Temple and Schur bounds for Cr₃ as a triangle

All 3 sites are Cr³⁺ (s = 3/2). H = Σ J Sᵢ·Sⱼ over 3 bonds (model values, cm⁻¹):
J = 24 on 2–3
J = 20 on 1–2
J = 6 on 1–3
Bound E(S), the lowest energy of total spin S, and find the ground state's spin.

Bounds are rounded outwards (lower ones down, upper ones up), and the terms of Schur's sum are rounded up. Errors and differences come from the printed numbers.

With S(…) summing spins, H is H₀ = 6 S₁·S₃ + 20 S(1,3)·S₂ plus V = 4 S₂·S₃. If S(1,3) has spin a, H₀ has Kambe's levels ε = −7 a(a+1) + 10 S(S+1) − 60. Also 4 S₂·S₃ ≥ −4×(3/2)×(3/2 + 1) = −15.

By Weyl, a sector's nth level is at least its nth ε − 15; ρ is this bound for n = 2. Its first Kambe state has ⟨H⟩ = η ≥ E, where each bond of V adds J × projection factors × the dot product of the groups it joins. V's squared elements w to other states follow from 6j symbols, and only nonzero ones are listed. Temple gives E ≥ η − Σw/(ρ − η) if η < ρ. The Schur complement gives E ≥ L if L < ρ and Σ w/(ε − 15 − L) ≤ η − L.

S = 3/2, 4 multiplets: a = 3 at ε = −106.5, 2 at −64.5, 1 at −36.5, 0 at −22.5.
  η = −106.5 + 4×(1/2)×(−6) = −118.5, and ρ = −79.5.
  To a = 2 at −64.5: w = 4²×63/80 = 12.6
  Temple: E ≥ −118.5 − 12.6/39 ≥ −118.824.
  Schur: L = −118.821 works, as 12.6/39.321 ≤ 0.3205 ≤ 0.321.

S = 1/2, 2 multiplets: a = 2 at ε = −94.5, 1 at −66.5.
  η = −94.5 + 4×(1/2)×(−9/2) = −103.5, and ρ = −81.5.
  To a = 1 at −66.5: w = 4²×3/4 = 12
  Temple: E ≥ −103.5 − 12/22 ≥ −104.046.
  Schur: L = −104.033 works, as 12/22.533 ≤ 0.5326 ≤ 0.533.

Diagonalization certifies −118.76371 ≤ E(3/2) ≤ −118.76370. Errors from that upper end, relative to η − E ≈ −118.5 + 118.7637 = 0.2637, with Schur and Ritz keeping the lowest Kambe states exactly:
  Weyl: ≥ −121.5 (1038%)
  Temple: ≥ −118.824 (23%)
  1 state: ≥ −118.821 (22%), ≤ −118.5 (100%)
  2 states: ≥ −118.76419 (0.19%), ≤ −118.7610 (1.0%)
  3 states: ≥ −118.76372 (<0.01%), ≤ −118.76367 (0.011%)
Second-order perturbation theory, −118.5 − 12.6/42 ≈ −118.800, is too low by 14% of η − E.

For other spins Weyl gives E(5/2) ≥ −71.5 from a = 3, E(7/2) ≥ −1.5 from a = 3, E(9/2) ≥ 88.5 from a = 3. So S = 3/2 is lowest, by between −104.033 + 118.7637 = 14.7307 and −103.5 + 118.76371 = 15.26371 cm⁻¹.